Ground-state phase diagram of the Ising model on the centred rectangular lattice

The infinite centred rectangular lattice consists of the integer points (x, y) with x + y even, with metric R² = x² + 2y². Each site has a spin σ = ±1, and H = Σ J σᵢσⱼ − Σ h σᵢ, counting each pair once, with couplings labelled by symmetry class.

class | R² | example | pairs per site
1 | 3 | (0,0) to (1,1) | 2
3 | 8 | (0,0) to (0,2) | 1
4 | 11 | (0,0) to (3,1) | 2

Bound the ground-state energy per site, E₀, for all real J₁, J₃, J₄ and h.

With spatial averages M = ⟨σ⟩ and C = ⟨σᵢσⱼ⟩, the energy per site is E = −hM + 2J₁C₁ + J₃C₃ + 2J₄C₄. An inequality that holds in every state of a small cluster can be averaged over all the cluster's symmetry images. That makes it a linear constraint on these moments in any configuration, periodic or not. Below, a, b, c, … are the values on a cluster's sites, in order, and brackets give the classes of their pairs. A star marks the image under reversal of all spins.

On the pair a (0,0), b (3,1) [in class 4], L₁ = ⟨(1−a)(1−b)⟩ = 1 − 2M + C₄ ≥ 0.
On (0,0), (0,2) [in class 3], L₂ = ⟨(1−a)(1−b)⟩ = 1 − 2M + C₃ ≥ 0.
On (0,0), (1,1) [in class 1], L₃ = ⟨(1−a)(1−b)⟩ = 1 − 2M + C₁ ≥ 0.
On the triangle a (0,0), b (1,1), c (0,2) [ab, bc in class 1; ac in 3], ⟨(a−b+c)²⟩ = 3 − 4C₁ + 2C₃ ≥ 1, as the sum is odd, so L₄ = 1 − 2C₁ + C₃ ≥ 0.
On (0,0), (3,1), (0,2) [ac in 3; ab, bc in 4], (a−b+c)² ≥ 1 gives L₅ = 1 + C₃ − 2C₄ ≥ 0.
On the sites of L₅, (a+b+c)² ≥ 1 gives L₆ = 1 + C₃ + 2C₄ ≥ 0.
On the sites of L₄, (a+b+c)² ≥ 1 gives L₇ = 1 + 2C₁ + C₃ ≥ 0.
On the parallelogram a (2,0), b (1,1), c (0,0), d (−1,1) [ab, bc, cd in 1; da in 4], one of a = b, b = c, c = d, d ≠ a must fail. Their failure rates obey 3(1 − C₁)/2 + (1 + C₄)/2 ≥ 1, or L₈ = 2 − 3C₁ + C₄ ≥ 0.
On the parallelogram a (2,0), b (−1,1), c (0,0), d (1,1) [bc, cd, da in 1; ab in 4], one of a = b, b ≠ c, c ≠ d, d ≠ a must fail. Their failure rates obey (1 − C₄)/2 + 3(1 + C₁)/2 ≥ 1, or L₉ = 2 + 3C₁ − C₄ ≥ 0.
On a (1,−1), b (−2,0), c (0,0), d (2,0), e (1,1), add these lines, whose means follow the arrows:
  b − d − 2(a + c + e) → −6M
  2(ac + ce) + ad + de → 6C₁
  2ae → 2C₃
  −(ab + be) → −2C₄
  cd − bc → 0, in a further class 2, with R² = 4
Over 2⁵ states the least sum is −4, so L₁₀ = 2 − 3M + 3C₁ + C₃ − C₄ ≥ 0.
On a (0,0), b (2,0), c (−1,1), d (1,1), e (0,2), add:
  −(a + c + d + e) → −4M
  ac + ad + bd + ce + de → 5C₁
  ae → C₃
  −bc → −C₄
Over 2⁵ states the least sum is −3, so L₁₁ = 3 − 4M + 5C₁ + C₃ − C₄ ≥ 0.
On a (1,−1), b (−2,0), c (0,0), d (2,0), e (4,0), f (1,1), add:
  −2(a + b + e + f) → −8M
  −3(ac + ad + cf + df) → −12C₁
  2af → 2C₃
  2(ab + ae + bf + ef) → 8C₄
  4cd − 2(bc + de) → 0, in class 2
Over 2⁶ states the least sum is −10, so L₁₂ = 5 − 4M − 6C₁ + C₃ + 4C₄ ≥ 0.

These and their starred images, with the obvious 1 − C₃ ≥ 0, enclose a polytope with 17 vertices, listed here up to reversal. As E is linear, its least value at a vertex bounds E₀ from below.

vertex | k with Lₖ = 0 | M | C₁ | C₃ | C₄ | E
I | 1, 2, 3, 4, 5, 8, 12 | 1 | 1 | 1 | 1 | 2J₁ + J₃ + 2J₄ − h
II | 2, 2*, 4, 5, 6, 7 | 0 | 0 | −1 | 0 | −J₃
III | 1, 1*, 3, 3*, 6, 7, 9, 11, 11* | 0 | −1 | 1 | −1 | J₃ − 2J₁ − 2J₄
IV | 1, 2, 4, 6, 12 | 1/3 | 1/3 | −1/3 | −1/3 | (2J₁ − J₃ − 2J₄ − h)/3
V | 3, 5, 9, 10, 11 | 1/3 | −1/3 | 1 | 1 | (3J₃ + 6J₄ − 2J₁ − h)/3
VI | 1, 2, 3, 6, 7, 10, 11 | 1/3 | −1/3 | −1/3 | −1/3 | (−2J₁ − J₃ − 2J₄ − h)/3
VII | 2, 3, 5, 10 | 1/2 | 0 | 0 | 1/2 | (2J₄ − h)/2
VIII | 4, 6, 8, 12, 12* | 0 | 1/2 | 0 | −1/2 | J₁ − J₄
IX | 5, 7, 9, 10, 10*, 11, 11* | 0 | −1/2 | 0 | 1/2 | J₄ − J₁
X | 2, 5, 7, 10 | 1/5 | −1/5 | −3/5 | 1/5 | (2J₄ − 2J₁ − 3J₃ − h)/5
XI | 1, 1*, 6, 8, 12, 12* | 0 | 1/3 | 1 | −1 | (2J₁ + 3J₃ − 6J₄)/3

Periodic structures realize these:
I: σ = +1 everywhere.
II: σ = −1 only where x − y ≡ 0 mod 4 (2-site cell).
III: σ = −1 only where x ≡ 0 mod 2 (2-site cell).
IV: σ = −1 only where x − y ≡ 0 mod 3 (3-site cell).
V: σ = −1 only where x ≡ 0 mod 3 (3-site cell).
VI: σ = −1 only where y ≡ 0 mod 3 (3-site cell).
VII: σ = −1 only where 3x − y ≡ 0 mod 8 (4-site cell).
VIII: σ = −1 only where x − y ≡ 0, 2 mod 8 (4-site cell).
IX: σ = −1 only where 3x − y ≡ 0, 2 mod 8 (4-site cell).
X: σ = −1 only where 2x + y ≡ 0, 1 mod 5 (5-site cell).
XI: σ = −1 only where x ≡ 0, 1, 2 mod 6 (6-site cell).

As all 17 are realized, the bound is always exact. A realized vertex is a ground state wherever no adjacent vertex (in brackets) is lower, for example:
IX: J₃ ≥ J₁ + 3J₄ (III), J₁ + 3J₃ + 3J₄ ≥ h (V), J₁ + 3J₃ + 3J₄ + h ≥ 0 (V*), J₁ ≥ J₃ + 5J₄ + h (VI), J₁ + h ≥ J₃ + 5J₄ (VI*), 3J₁ ≥ 3J₃ + 3J₄ + h (X), 3J₁ + h ≥ 3J₃ + 3J₄ (X*).
X: 2J₁ + h ≥ 2J₃ + 2J₄ (II), 2J₃ ≥ 2J₁ + 8J₄ + h (VI), 4J₁ + 6J₃ + 6J₄ ≥ 3h (VII), 3J₃ + 3J₄ + h ≥ 3J₁ (IX).
XI: 4J₁ + 12J₄ ≥ 3h (I), 4J₁ + 12J₄ + 3h ≥ 0 (I*), J₁ ≤ 0 (III), 4J₄ ≥ 4J₃ + h (IV), 4J₄ + h ≥ 4J₃ (IV*), J₁ + 3J₄ ≥ 3J₃ (VIII).

The last table starts from the box in which each moment has its own range, and admits the Lₖ by cluster size. It counts the region's vertices and those that a structure realizes. The searches whose results were kept took 0.1 s, with candidate clusters and inequalities already listed.

inequalities | vertices | realized | relative volume
none | 16 | 2 | 9.52
up to 2 sites | 9 | 3 | 2.38
up to 3 sites | 12 | 8 | 1.15
up to 4 sites | 17 | 11 | 1.02
up to 5 sites | 18 | 16 | 1.01
up to 6 sites | 17 | 17 | 1.00